Cutting a 16-site piece of the square lattice into fragments: lower bounds in the Hubbard model

The sites, with one orbital each, lie on a square grid:

 1   2   3   4   5   6
 7   8       9      10
11  12  13  14  15  16

The 19 nearest-neighbour bonds are 1–2–3–4–5–6, 7–8, 11–12–13–14–15–16, 1–7, 2–8, 4–9, 6–10, 7–11, 8–12, 9–14 and 10–16. The Hamiltonian is H = −Σ tᵢⱼhᵢⱼ + U Σ nᵢ↑nᵢ↓, where hᵢⱼ = Σσ (c†ᵢσ cⱼσ + h.c.) hops along a bond. The hopping tᵢⱼ is 1.5 on 2–8 and 8–12, and 1 on the other bonds, with U = 8.

We bound E₀, the lowest energy of this finite lattice model with 16 electrons, using interacting pieces of at most six sites.

Bounds are rounded outwards (lower ones down, upper ones up, after a tiny safety margin that can shift even round values). Gaps and percentages come from the printed numbers.

From above, the best determinant found, with Sᶻ = 1, gives −5.182 and a matrix-product state of bond dimension 200 gives E₀ ≤ −6.449, with a hopping energy of −11.9. For a lower bound, put xᵢ = nᵢ − 1 and qᵢ = xᵢ²/2. Since Σxᵢ = 0, the on-site terms equal 8Σqᵢ. If H is cut into pieces, E₀ is at least the sum of their lowest eigenvalues, each taken over all electron numbers N and spins S (Anderson's bound).

Start with the bonds. Each term is shared equally among those of the 19 pieces that contain it. Like pieces share a row.

piece | how many | N, S | energy ≥
−h₁₂ + 4q₁ + (8/3)q₂ | 12 | 2, 0 | −0.9368
−(3/2)h₂₈ + (8/3)(q₂ + q₈) | 2 | 2, 0 | −1.9497
−h₅₆ + 4(q₅ + q₆) | 4 | 2, 0 | −0.8285
−h₇₈ + (8/3)(q₇ + q₈) | 1 | 2, 0 | −1.0704

So E₀ ≥ −12×0.9368 − 2×1.9497 − 4×0.8285 − 1.0704 = −19.5254. The pieces' ground states disagree: ⟨q₂⟩ is 0.090 in {1, 2} but 0.148 in {2, 8} (the symmetry-averaged trial state has 0.062). Moving a little of a term to the piece where it contributes the higher energy raises the sum.

The next table tunes the shares, then adds a free-electron piece that spans the whole graph (its minimum is −Σ|one-electron levels|), and then lets overlapping pieces trade terms Sᵢ·Sⱼ, xᵢxⱼ and longer hops that cancel in the sum. A piece that lies inside a larger one is dropped. A linking piece is a bond that those rings miss, with its neighbours if that makes at most six.

pieces | how many | sites in each | equal | tuned | free piece | trades | gap/hopping energy | seconds
bonds | 19 | 2 | −19.53 | −19.23 | −16.18 | −16.18 | 82% | 0.8
stars (a site and its neighbours) | 16 | 3–4 | −11.00 | −8.50 | −8.50 | −8.25 | 15% | 2.9
connected triples | 28 | 3 | −12.18 | −10.23 | −10.23 | −10.19 | 31% | 3.8
squares with linking pieces | 14 | 4–5 | −10.50 | −8.20 | −8.20 | −7.92 | 12% | 6.9
connected sets of four | 40 | 4 | −11.18 | −8.20 | −8.20 | −7.71 | 11% | 14
fused squares (joined in pairs where they share a bond) with linking pieces | 13 | 4–6 | −9.56 | −7.49 | −7.49 | −7.26 | 6.8% | 7.9
bonds with all their neighbours | 15 | 4–6 | −9.48 | −7.38 | −7.38 | −7.19 | 6.2% | 15

For the bonds with all their neighbours, the three steps remove 69%, 0% and 6% of the equal shares' gap. The connected sets of four end above the squares with linking pieces, although the latter have up to five sites.

Here is a whole certificate on the bonds with all their neighbours, with the shares from the column “tuned” rounded. Copies are images under the symmetry (1↔11, 2↔12, 3↔13, 4↔14, 5↔15, 6↔16). A piece's slack is its mean in the symmetry-averaged trial state less its bound.

piece | copies | N, S | energy ≥ | slack
0.02q₂ + 0.03q₃ | 2 | 2, 0 or 2, 1 | −0.001 | 0.003
−0.8h₁₂ − 0.3h₁₇ − 0.66h₂₃ − 1.12h₂₈ − 0.26h₇₈ − 0.31h₈,₁₂ + 4.44q₁ + 8.32q₂ + 1.52q₃ + 0.34q₇ + 3.75q₈ − 0.18q₁₂ | 2 | 5, 1/2 or 7, 1/2 | −1.330 | 0.151
−0.2(h₁₂ + h₁₁,₁₂) − 0.7(h₁₇ + h₇,₁₁) − 0.07(h₂₈ + h₈,₁₂) − 0.48h₇₈ + 3.56(q₁ + q₁₁) + 7.32q₇ + 0.5q₈ | 1 | 6, 0 | −0.790 | 0.054
−0.34h₂₃ − 0.75h₃₄ − 0.39h₄₅ − 0.41h₄₉ − 0.16q₂ + 5.98q₃ + 5.02q₄ + 0.66q₅ + 0.85q₉ | 2 | 5, 1/2 | −0.689 | 0.117
−0.06(h₃₄ + h₅₆) − 0.12h₄₅ − 0.07h₄₉ + 0.12q₃ + 0.81q₄ + 0.99q₅ − 0.03q₆ + 0.13q₉ | 2 | 5, 1/2 | −0.115 | 0.018
−0.19h₃₄ − 0.18h₄₅ − 0.36h₄₉ − 0.16h₉,₁₄ + 0.35q₃ + 2.37q₄ + 0.32q₅ + 3.02q₉ − 0.07q₁₄ | 2 | 5, 1/2 | −0.317 | 0.050
−0.31h₄₅ − 0.7h₅₆ − 0.37h₆,₁₀ − 0.13q₄ + 5.58q₅ + 5q₆ + 0.63q₁₀ | 2 | 3, 1/2 or 5, 1/2 | −0.521 | 0.070
−0.24h₅₆ − 0.43h₆,₁₀ − 0.2h₁₀,₁₆ + 0.45q₅ + 3.12q₆ + 3.37q₁₀ − 0.09q₁₆ | 2 | 4, 0 | −0.333 | 0.041

So E₀ ≥ −2×0.001 − 2×1.330 − 0.790 − 2×0.689 − 2×0.115 − 2×0.317 − 2×0.521 − 2×0.333 = −7.402. The slacks of all copies add up to 0.954, which is this certificate's gap up to rounding, and 32% of that lies in the piece on {1, 2, 3, 7, 8, 12} and its image. The best entry in the table of all the cuts gives −7.19 ≤ E₀ ≤ −6.449.